Moment hierarchy for the spin-1/2 Heisenberg model on the Kekulé honeycomb lattice, J = (0.5, 1)

Spins 1/2 sit on the infinite Kekulé honeycomb lattice. Its 2D cell has six sites (A1 to A6), and A6(0,−1) is A6 shifted by (0,−1) cells. Each cell's nine bonds form two symmetry classes:
class 1, J₁ = 0.5: A1–A2, A1–A4, A2–A3, A3–A6, A4–A5, A5–A6 (making hexagons)
class 2, J₂ = 1: A1–A6(0,−1), A2–A5(1,−1), A3–A4(1,0) (making dimers)
H = Σ J Sᵢ·Sⱼ counts each bond once, with ħ = 1. Bound the ground-state energy per site, e.

Bounds and proved ranges are rounded outwards (lower ends down, upper ends up), and a tiny safety margin can shift even round values. Gaps and percentages come from the printed numbers.

Let c₁, c₂ be the means of ⟨S·S⟩ over each class. Then e = 0.5 c₁ + 0.5 c₂. Squares give a first bound. Their four-spin terms cancel by S×S = iS, and an unbonded pair is given its extreme S·S.
Let S be A1's spin, and L₁ the sum over A2, A4 and L₂ the spin of A6(0,−1). For U = −1.7 S − 0.2 L₁ − 0.5 L₂ + iS×(0.4 L₁ + L₂) and V = 0.9 + S·(0.4 L₁ + L₂),
  0 ≤ U†·U + V² = 2.9775 + 2.44 S·L₁ + 4.9 S·L₂ + 0.16 L₁² + 0.8 L₁·L₂ + L₂².
On average S·L₁ = 2c₁, S·L₂ = c₂, L₁² ≤ 2, L₁·L₂ ≤ 0.5 and L₂² = 0.75, so 4.88 c₁ + 4.9 c₂ ≥ −4.4475.
Multiplying by 5/49 gives e ≥ −0.45383 + R, with the remainder R = 0.00205 c₁ (rounded away from zero). Since c₁ ≥ −3/4, R ≥ −0.00154. So e ≥ −0.4554.

Any state bounds e from above. These repeat a unit along the given cell vectors, perhaps with commuting or disjoint gates on top, so that interval arithmetic can evaluate them on the infinite lattice.
optimized unit | repeated by | e ≤
six unentangled spins | (1,0) (0,1) | −0.25 + 10⁻⁶
six spins with 9 commuting gates exp(−iθSᶻSᶻ), one a bond, in local axes | (1,0) (0,1) | −0.3811
one 12-site cluster | (1,0) (1,−2) | −0.3932
two 12-site clusters joined by six 4-site gates | (2,0) (0,2) | −0.4006

The matrix ⟨P†Q⟩ over any list of operators is positive semidefinite in every state. A ground state averaged over symmetries keeps its energy, so entries can be equated under translations and 12 point operations, and many vanish or coincide by spin symmetries and time reversal. Optimizing over the remaining entries, or moments, is a semidefinite program, whose dual certificate is verified in interval arithmetic. The list is centred on A1, with 1 included, and reach is the sum of an operator's sites' distances from the centre, in bonds. For example, with A1, A2, A6(0,−1) as sites 0 to 2, the matrix's real part, summed over components, includes
P \ Q | S₀ | S₁ | S₂ | iS₀×S₁ | iS₀×S₂
S₀ | 3/4 | c₁ | c₂ | −c₁ | −c₂
S₁ | c₁ | 3/4 | ⟨S₁·S₂⟩ | c₁ | 0
S₂ | c₂ | ⟨S₁·S₂⟩ | 3/4 | 0 | c₂
iS₀×S₁ | −c₁ | c₁ | 0 | 3/8 − (1/2)c₁ | (1/2)⟨S₁·S₂⟩
iS₀×S₂ | −c₂ | 0 | c₂ | (1/2)⟨S₁·S₂⟩ | 3/8 − (1/2)c₂

rung | operators added (how many) | moments | e ≥ | relative gap to −0.4006 | uncertified c₁, c₂ | seconds
1 | Sᵢ to reach 1 (4) | 4 | −0.7501 | 87% | −0.75, −0.75 | <0.1
2 | Sᵢ to reach 7 (85) | 103 | −0.7501 | 87% | −0.75, −0.75 | <0.1
3 | Sᵢ·Sⱼ on bonds to reach 9 (57) | 195 | −0.5260 | 31% | −0.50, −0.56 | 0.1
4 | Sᵢ×Sⱼ on bonds to reach 9 (57) | 379 | −0.4189 | 4.6% | −0.23, −0.60 | 0.4
5 | rank-2 SᵢSⱼ on bonds to reach 9 (57) | 379 | −0.4189 | 4.6% | −0.23, −0.60 | 0.5
6 | products of spins two steps apart to reach 4 (81) | 1000 | −0.4151 | 3.6% | −0.22, −0.61 | 2
7 | three-spin products to reach 3 (36) | 1394 | −0.4110 | 2.6% | −0.20, −0.63 | 3
8 | Sᵢ to reach 8 (109); Sᵢ·Sⱼ on bonds to reach 15 (144); Sᵢ×Sⱼ on bonds to reach 15 (144); rank-2 SᵢSⱼ on bonds to reach 15 (144); products of spins two steps apart to reach 10 (405); three-spin products to reach 8 (132) | 5379 | −0.4100 | 2.3% | −0.19, −0.63 | 97
Rank 2 is the symmetric traceless part of the tensor product, and pairs two steps apart get all three products. Three-spin products live on connected triples, as Sᵢ(Sⱼ·Sₖ) and Sᵢ·(Sⱼ×Sₖ). The levels of a two-arm star require c₁ + c₂ ≥ −1, but rungs 1, 2 and 3 have −1.50, −1.50 and −1.06. Rung 4 has −0.83.

Starting from rung 7's −0.4110, each group of operators is either dropped or extended by one shell, and the extensions' gains were used to choose rung 8:
operators | e ≥ if dropped | next reach (how many) | moments | e ≥ if extended
Sᵢ | −0.4135 | 8 (109) | 1545 | −0.4110
Sᵢ·Sⱼ on bonds | −0.4111 | 11 (81) | 1487 | −0.4110
Sᵢ×Sⱼ on bonds | −0.4145 | 11 (81) | 1580 | −0.4107
rank-2 SᵢSⱼ on bonds | −0.4110 | 11 (81) | 1673 | −0.4110
products of spins two steps apart | −0.4119 | 6 (162) | 1793 | −0.4108
three-spin products | −0.4151 | 5 (48) | 1552 | −0.4109
Dropping three-spin products costs most, 0.0041 or 39% of that rung's gap. Adding Sᵢ·Sⱼ on bonds gained 0.2241 at first, but only 0.0001 of that is lost by dropping them now.

Rung 8 raises the −0.4554 worked out above to −0.4100, with a separate certificate that isn't printed. So −0.4100 ≤ e ≤ −0.4006, which is 0.1506 to 0.1600 below the unentangled state's −0.25. Quantum Monte Carlo on 864 sites at temperature 1/40 gives an uncertified −0.4071 ± 0.0001, 31% of the way from the lower bound to the upper. Minimizing and maximizing a mean under rung 7 and e ≤ −0.4006 bounds it too.
symmetry-averaged mean | rung 8, uncertified | best trial state | proved range
c₁ | −0.186 | −0.132 | −0.308 to −0.077
c₂ | −0.634 | −0.669 | −0.725 to −0.494
S·S on A1–A3 (2 steps) | 0.073 | not run | −0.034 to 0.176
S·S on A1–A3(−1,0) (2 steps) | 0.133 | not run | 0.065 to 0.195
S·S on A1–A6 (3 steps) | −0.059 | not run | −0.212 to 0.090
S·S on A1–A2(−1,0) (3 steps) | −0.134 | not run | −0.223 to −0.058
S·S on A1–A1(1,0) (4 steps) | 0.064 | not run | not run

At other values of the spin S, rung 7 and a state with commuting gates, its repeating unit and angles chosen afresh for each row, give these bounds, beside the rung's uncertified means, all divided by S²:
S | e/S² ≥ | e/S² ≤ | relative gap | c₁ | c₂ | S·S on A1–A3
1 | −1.2821 | −1.2108 | 5.9% | −1.03 | −1.54 | 0.69
3/2 | −1.1783 | −1.1349 | 3.8% | −1.04 | −1.32 | 0.80
2 | −1.1301 | −1.0992 | 2.8% | −1.03 | −1.23 | 0.85
5/2 | −1.1024 | −1.0785 | 2.2% | −1.03 | −1.18 | 0.88
3 | −1.0844 | −1.0649 | 1.8% | −1.02 | −1.15 | 0.90